Bottom of the lowest band, from local energies, in a rhombohedral lattice with space group R3̄m

A particle in the infinite continuum has H = −∇² + V, where

V = −C₁ − C₂
C₁ = cos(x + z) + cos(y − z) + cos(x − y − z)
C₂ = cos(x − 2z) + cos(y + 2z) + cos(x − y + 2z)

The coordinates are the phases bᵢ·r of the conventional cell's reciprocal basis, so ∇² = ∂x² + ∂x∂y + ∂y² + 0.25∂z², with energies in units of ħ²b₁²/2m. Reciprocal vectors G = (h, j, l) have integer entries with j + l − h divisible by 3, and |G|² = h² + hj + j² + 0.25l². Bound the least energy E₀, which is measured from V's mean.

Bounds are rounded outwards (lower ones down, upper ones up). Percentages come from the printed numbers.

Term by term, V ≥ v = −(1×3 + 1×3) = −6. To improve on E₀ ≥ −6, write H = (∇ + ∇S)†·(∇ + ∇S) + ε, with S real and periodic. Here ε = V + ∇²S − |∇S|² is the local energy of exp(−S). The first term is nonnegative and annihilates exp(−S), so min ε ≤ E₀ ≤ max ε (Barta).

Build S from C₁ and C₂. Each symmetrized wave C below has −∇²C = tC, so its coefficient in ∇Cᵢ·∇Cⱼ is that in CᵢCⱼ times (tᵢ + tⱼ − t)/2.

wave | t | size at most
C₁ | 1.25 | 3
C₂ | 2 | 3
C₃ = cos 3z | 2.25 | 1
C₄ = cos(2x − y) + cos(x − 2y) + cos(x + y) | 3 | 3
C₅ = cos(2x − z) + cos(2y + z) + cos(2x − 2y + z) | 4.25 | 3
C₆ = cos(2x + 2z) + cos(2y − 2z) + cos(2x − 2y − 2z) | 5 | 3
C₇ = cos(x + 4z) + cos(y − 4z) + cos(x − y − 4z) | 5 | 3
C₈ = [cos(2x − y) + cos(x − 2y) + cos(x + y)] cos 3z | 5.25 | 3
C₉ = cos(2x − 4z) + cos(2y + 4z) + cos(2x − 2y + 4z) | 8 | 3

C₁² = 3/2 + C₂ + C₄ + (1/2) C₆, so |∇C₁|² = 15/8 + (1/4) C₂ − (1/4) C₄ − (5/8) C₆
C₁C₂ = C₁ + (3/2) C₃ + (1/2) C₅ + C₈, so ∇C₁·∇C₂ = C₁ + (3/4) C₃ − (1/4) C₅ − C₈
C₂² = 3/2 + C₄ + C₇ + (1/2) C₉, so |∇C₂|² = 3 + (1/2) C₄ − (1/2) C₇ − C₉

For S = s₁C₁ + s₂C₂, ε has mean −1.875 s₁² − 3 s₂², and its terms include C₁ times −1 − 1.25 s₁ − 2 s₁s₂ and C₂ times −1 − 2 s₂ − 0.25 s₁².

The coefficients −0.8 and −0.5 would make ∇²S cancel V. Tuned for a term-by-term estimate, S = −0.33 C₂ gives
ε = −0.3267 − C₁ − 0.34 C₂ − 0.05445 C₄ + 0.05445 C₇ + 0.1089 C₉.
The waves add up to at most 4.674 in size, so E₀ ≥ −5.01.

Tuned for the true minimum, S = −0.44 C₁ − 0.28 C₂ gives
ε = −0.5982 − 0.6964 C₁ − 0.4884 C₂ − 0.1848 C₃ + 0.0092 C₄ + 0.0616 C₅ + 0.121 C₆ + 0.0392 C₇ + 0.2464 C₈ + 0.0784 C₉.
Subdivision proves −2.96 ≤ ε ≤ 1.5 everywhere.

Since min ε is concave in S, it can be maximized numerically, and then proved by subdivision. The listed waves join S in order of their terms' sizes in the last ε above. The shortfall is measured from the upper end of −2.5353 ≤ E₀ ≤ −2.5352, which Ritz's method and a Schur complement give in 774 fully symmetric functions (the ground state is positive, so it has that symmetry).

waves in S | rounded coefficients of C₁, C₂ | E₀ ≥ | relative shortfall | time
C₁ and C₂ | −0.44, −0.28 | −2.956 | 17% | 0.4 s
+ C₆, C₈ | −0.48, −0.44 | −2.728 | 7.6% | 0.8 s
+ C₃, C₅, C₉ | −0.65, −0.32 | −2.668 | 5.2% | 0.6 s
+ C₄, C₇ | −0.71, −0.28 | −2.645 | 4.3% | 0.6 s
+ 9 more from the previous row's ε | −0.82, −0.32 | −2.578 | 1.7% | 0.9 s

Add one wave to C₁ and C₂ and optimize again, for six of the seven others. C₃ with a rounded coefficient of −0.083 gives E₀ ≥ −2.905 (removing 12% of the shortfall), C₅ with 0.026 gives −2.918 (9.0%), C₆ with 0.036 gives −2.876 (19%), C₈ with 0.067 gives −2.768 (45%) and C₉ with 0.015 gives −2.870 (20%). C₇ removes little or nothing.

Second-order perturbation theory gives −1²×(3/2)/1.25 − 1²×(3/2)/2 ≈ −1.950, which is provably too high, by about 23% of |E₀|.